The second Fᵉ level of three bosons on a centre of charge 10, by projecting the repulsion

Three identical spinless bosons of unit mass and charge −1 move around a fixed charge Z = 10. In the continuum and in atomic units, H = Σᵢ(pᵢ²/2 − 10/rᵢ) + Σᵢ<ⱼ 1/rᵢⱼ. The sector Fᵉ has L = 3 and even parity, with multiplets at E₁ ≤ E₂ ≤ …. Enclose E₂.

Bounds and ranges are rounded outwards (lower ends down, upper ends up), with the blocks' levels rounded down. The shares kept and each step's gap come from the printed numbers.

Without repulsion the orbitals lie at −50/n², and Fᵉ begins with 1s2p4f at −65.625; 1s2p5f at −64.5; 1s2p6f at −63.889. So E₂ ≥ −64.5. As Z → ∞ the second level becomes 1s2p5f. The hydrogenic Slater integrals of 1s2p5f, in units of Z, are F⁰ = 59/243, G¹ = 112/2187 for 1s2p; F⁰ = 0.04000, G³ = 1.160×10⁻⁵ for 1s5f; F⁰ = 0.03985, F² = 0.004775, G² = 0.001879, G⁴ = 0.001238 for 2p5f.

For a projector P on pair functions, Cauchy–Schwarz gives 1/r₁₂ ≥ P(P r₁₂ P)⁻¹P (Bazley). With a single function this replaces ⟨1/r₁₂⟩ by 1/⟨r₁₂⟩. At Z = 10 the three pairs of 1s2p5f Fᵉ are:
pair | number | ⟨1/r₁₂⟩ | ⟨r₁₂⟩ | share kept
1s2p P° | 1 | F⁰ + G¹/3 = 2.599 | 0.5108 | 75%
1s5f F° | 1 | F⁰ + G³/7 = 0.4000 | 3.154 | 79%
2p5f Fᵉ | 1 | F⁰ − F²/5 − 3G²/35 + G⁴/21 = 0.3879 | 3.197 | 81%
Summed over pairs, that keeps 2.59 of a repulsion of 3.39.

Let P cover all pairs from 1s, 2p, 4f–5f, so that a boson outside this set feels no repulsion. Lower all omitted orbitals of each l to the first of them, written for instance ≥6f (Fox). This comparison Hamiltonian splits into blocks. The inner block, with all three in the set, has three states, starting at −62.578 and −61.832. The others have infinitely degenerate levels. Here are the lowest few, one for each symmetry of the core, which is named by its largest component:
1s2p P° + ≥6f: −60.543 − 50/36 ≥ −61.932
1s + ≥3d, ≥3d: −50.000 − 50/9 − 50/9 ≥ −61.112
1s4f F° + ≥3p: −52.554 − 50/9 ≥ −58.110
The first undercuts −61.832, so E₂ ≥ −61.932.

Next we add hydrogenic shells or compact orbitals r^(l+j) exp(−8r), j = 0, 1, …, whose one-boson levels are also replaced by lower bounds. Compact (1,1) means one s and one p in all. At each step E₂ lies above the lesser of the two block columns, and below full CI in the same orbitals, all verified in interval arithmetic. Gaps are relative to 3.159, the best CI energy's rise above −64.5, and times leave out the integrals and the other moves.
step | added | states | inner block's second level | lowest other block | CI | gap | seconds | other moves tried, and their gaps
1 | 1s, 2p, 4f–5f | 3 | −61.832 | P° + ≥6f at −61.932 | −61.010 | 29% | 0.05 | –
2 | compact (1,1) | 10 | −61.553 | P° + ≥6f at −61.651 | −61.114 | 17% | 0.02 | 6f: 21%
3 | 6f | 18 | −61.566 | P° + ≥7f at −61.283 | −61.278 | 9.1% | 0.02 | compact (2,2,1): 12%
4 | compact (2,2,1) | 94 | −61.440 | P° + ≥7f at −61.157 | −61.321 | 3.8% | 0.04 | 3p, 7f: 7.1%
5 | compact (3,3,2,1) | 302 | −61.412 | P° + ≥7f at −61.131 | −61.329 | 2.6% | 0.1 | 3p, 7f: 3.2%
6 | compact (5,4,3,2) | 727 | −61.395 | P° + ≥7f at −61.116 | −61.333 | 2.0% | 0.1 | 3p, 7f: 2.3%
7 | compact (7,6,5,4,3) | 3756 | −61.374 | 1s + ≥3d, ≥3d at −61.112 | −61.338 | 1.1% | 0.4 | 3p, 7f: 1.8%
8 | 3p, 7f | 4732 | −61.373 | 1s + ≥3d, ≥3d at −61.112 | −61.341 | 1.0% | 0.5 | –
9 | 4p, 8f | 5839 | −61.372 | 1s + ≥3d, ≥3d at −61.112 | −61.341 | 0.98% | 0.7 | –
Step 3 moves the limiting block's ≥6f to ≥7f, worth 50(1/36 − 1/49) = 0.368, and the bound, now set by the inner block, gains 0.085. Thus −61.372 ≤ E₂ ≤ −61.341, from step 9.

These diagnostics are uncertified, and use unrounded values. The last CI state's repulsion of 2.93 comes mainly from the pair symmetries below. The fourth column is the share that the projection misses in each step's own CI state. The last is how far the second inner level, whichever state that then is, falls if this symmetry's repulsion is dropped.
symmetry | pairs | repulsion | missed at steps 1–9 | fall
P° | 1.00 | 2.29 | 25%, 6.5%, 6.5%, 3.4%, 2.3%, 1.7%, 1.1%, 1.1%, 1.1% | 2.42
F° | 1.00 | 0.322 | 19%, 19%, 3.1%, 3.1%, 1.6%, 0.76%, 0.12%, 0.092%, 0.081% | 0.343
Fᵉ | 1.00 | 0.314 | 18%, 17%, 3.3%, 3.3%, 2.4%, 1.7%, 0.49%, 0.47%, 0.46% | 0.331
In all 0.026 is missed, 93% of it in P° pairs, against a last gap of 0.031. Traces aside, the CI state (in brackets, the inner block's) has 1.000 (1.000) s, 1.000 (1.000) p and 1.000 (1.000) f bosons, and in unscreened orbitals it includes 71% (72%) 1s2p5f, 21% (20%) 1s2p6f, 5.6% (5.6%) 1s2p4f and 0.83% (0.80%) 1s3p5f.

A core with L = 0 and even parity can't couple with a free boson to Fᵉ. The Fᵉ continuum starts at the lowest P° level of two bosons, which a separate calculation puts in [−60.056, −60.055]. So E₂ is bound by 1.285 to 1.317. Step 9's other eigenvalues put E₁ in [−62.101, −62.070]. With the inner block's next level in place of its second, the lower bound on E₃ first clears −61.341 at step 3, with −61.283, and reaches −61.112 at step 7, which proves E₃ − E₂ ≥ 0.229.

Beyond first order, Δ = E₂ + (129/200)Z² − 0.33866Z lies in [−0.259, −0.227]. Projection and CI at other charges give:
Z = 6 (1s, 2p–3p, 3d, 4f–8f + 25 compact): E₂ in [−21.429, −21.416], Δ in [−0.241, −0.227]
Z = 18 (1s, 2p–6p, 4f–9f + 25 compact): E₂ in [−203.178, −203.112], Δ in [−0.294, −0.227]